A moment bootstrap for the t–J model on the kagome lattice at n = 5/6

Spin-½ electrons move on an infinite two-dimensional lattice with sites A, B and C in each cell, and the operators c are projected so that no site is doubly occupied. Each cell's bonds, with the far end's cell offset in brackets, are A–B, A–C, B–C, B–A(1,0), C–A(0,1), B–C(1,−1). Each site has four bonds.

  H = Σ_bonds [−t T_ij + J(S_i·S_j − (1/4) n_i n_j)],

with T_ij = Σ_σ (c†_iσ c_jσ + h.c.), n_i = n_i↑ + n_i↓ and S_i the spin at i. Here t = 1 and J = 1.5. There are n = 5/6 electrons per site, or 5/2 per cell, and e is the ground-state energy per site. Which families of operators raise the lower bound on e most?

Bounds on e are rounded outwards (lower ones down, upper ones up). Gaps and percentages come from the rounded bounds.

For any operators O_a, the matrix ⟨O_a† O_b⟩ is positive semidefinite. The expectation values (moments) of a ground state averaged over the symmetries of H obey this. So the least energy of all symmetric moments that do, and that have the given density, is a lower bound, which a sum of squares certifies. Sites are named by position, so B10 is site B of cell (1,0). The equation of motion
  [c↑(A11), H] = −[c↑(B01) + c↑(C10) + c↑(B11) + c↑(C11)] − 0.375 [n(B01) + n(C10) + n(B11) + n(C11)] c↑(A11) + 0.75([S(B01) + S(C10) + S(B11) + S(C11)]·σ c(A11))↑ + 0.5 n(A11) [c↑(B01) + c↑(C10) + c↑(B11) + c↑(C11)] − (S(A11)·σ [c(B01) + c(C10) + c(B11) + c(C11)])↑
suggests which O to try, with σ the Pauli matrices.

Positive density matrices on single bonds, kept throughout, give e ≥ −2.6667. At that optimum the amplitudes g = ⟨c†_i↑ c_j↑⟩ around a site have Σg² = 4 × 0.083² ≈ 0.028, within Pauli's limit ⟨n↑⟩(1 − ⟨n↑⟩) = 0.417 × 0.583 ≈ 0.243. Operators are taken from windows: those of radius 0 to 5, counted in bonds, around the sites A00 B00 C00 hold 3, 9, 21, 36, 57 and 81 sites. Taking as O every c_i and c†_i in the largest window gains nothing at this precision. That optimum has Σg² = 4 × 0.083² ≈ 0.028. The site is empty, spin up or spin down with probabilities 0.1667, 0.41665 and 0.41665, and Cauchy–Schwarz limits Σg² to 0.1667 × 0.41665 ≈ 0.069.

Upper bounds come from trial states. Uncorrelated sites, filled at random, have energy −25/48. A Fermi sea with one fixed spin direction on each site in a doubled cell (a net spin of 0.04 per site, densities that differ by up to 0.42 on equivalent sites) gives e ≤ −1.0536. Separate strips holding 8/9 of the bonds, in matrix-product states of bond dimension 120, give e ≤ −1.4981. A gap is the distance from a lower bound to −1.4981, relative to the energy −25/48 + 1.4981 ≈ 0.9773 gained over the uncorrelated sites.

Each round now tries every remaining family and keeps the best. One-site operators fill the window of radius 2, and the others that of radius 1, which has 12 bonds. Here a pair i, j is a bond; a triple i, j, k is any three connected sites; l is two bonds from i; ñ_i = n_i − 2/3. Adjoints and all spin components are included. The 5-site ρ is the density matrix of the sites A01 B01 C01 C10 A11. A ground state also has ⟨[H, O]⟩ = 0, which is tried for number-conserving O of low degree whose equation needs no new moments. Trials above a size limit were skipped. Each entry is the rise of the rounded lower bound, in percent of the distance 1.1686 from −2.6667 to the upper bound, and 0 stands for anything under 0.05.
family | new moments at first | round 1 | round 2 | round 3 | round 4
{n_i, S_i, c†_i c_j} | 98 | 66.3 | 0.1 | 0 | 0
c_i c_j | 22 | 0 | 0.2 | 0 | 0
ñ_i c_j | 141 | 0.1 | 1.2 | 0.4 | 0.4
S_i c_j | 171 | 80.2 | kept | kept | kept
S_i S_j | 29 | 45.3 | 0 | 0 | 0
ñ_i ñ_j | 13 | 0 | 0 | 0 | 0
c†_i c_j c_k | 977 | 0.7 | 2.2 | 0.9 | not tried
c†_i c_l | 44 | 0 | 0 | 0 | 0
S_i c_l | 255 | 0 | 1.2 | 1.0 | kept
S_i S_l | 35 | 0 | 0 | 0 | 0
5-site ρ | 182 | 78.4 | 2.2 | kept | kept
⟨[H, O]⟩ = 0 | 0 | no equations | no equations | no equations | no equations
Once S_i c_j is in, the gain from c†_i c_j c_k grows from 0.7% to 2.2%. Once S_i c_j is in, the gain from S_i c_l grows from 0% to 1.2%. Most of what 5-site ρ offered in round 1 is also supplied by S_i c_j. Most of what {n_i, S_i, c†_i c_j} offered in round 1 is also supplied by S_i c_j.

In the ladder each row adds to those above it. The last columns are some uncertified means at one optimum. Sums and limits use their unrounded values.
added | moments | largest matrix | seconds for this solve alone | lower bound | gap | T_ij | S_i·S_j | n_i n_j | Σg² | its Cauchy–Schwarz limit
bonds only | 4 | 2 | <0.1 | −2.6667 | 120% | 0.333 | −0.500 | 0.667 | 0.028 | 0.069
c_i | 59 | 81 | 0.2 | −2.6667 | 120% | 0.333 | −0.500 | 0.667 | 0.028 | 0.069
S_i c_j | 230 | 105 | 0.5 | −1.7299 | 24% | 0.283 | −0.217 | 0.682 | 0.020 | 0.069
5-site ρ | 385 | 105 | 1 | −1.7037 | 21% | 0.280 | −0.212 | 0.674 | 0.020 | 0.069
S_i c_l | 663 | 129 | 2 | −1.6918 | 20% | 0.278 | −0.210 | 0.676 | 0.019 | 0.069
ñ_i c_j | 854 | 153 | 4 | −1.6870 | 19% | 0.279 | −0.208 | 0.673 | 0.019 | 0.069
all the others at once | 2304 | 249 | 31 | −1.6740 | 18% | 0.277 | −0.205 | 0.673 | 0.019 | 0.069
A spin with four neighbours has Σ_j S_i·S_j ≥ −1.5. In the row 'c_i', a site holds a spin with probability 0.833, which allows −1.250, yet the sum is −2.000. The later rows respect this to 0.01.

From the bound −1.6870 after round 4, leaving out S_i c_j costs 0.0485; c_i costs 0.0333; S_i c_l costs 0.0124; 5-site ρ costs 0.0087; ñ_i c_j costs 0.0048.

The gap 0.1759 of the best bound splits among the terms of H by the difference of their uncertified means:
term | coefficient per site | mean in the bound | in the best trial state | part of the gap
T_ij | −2 | 0.2773 | 0.2384 | 0.078
S_i·S_j | 3 | −0.2048 | −0.1714 | 0.100
n_i n_j | −0.75 | 0.6733 | 0.6759 | −0.002

Result: −1.6740 ≤ e ≤ −1.4981, a gap of 18%. The best mean-field energy found, −1.0536, is too high by 0.4445 to 0.6204.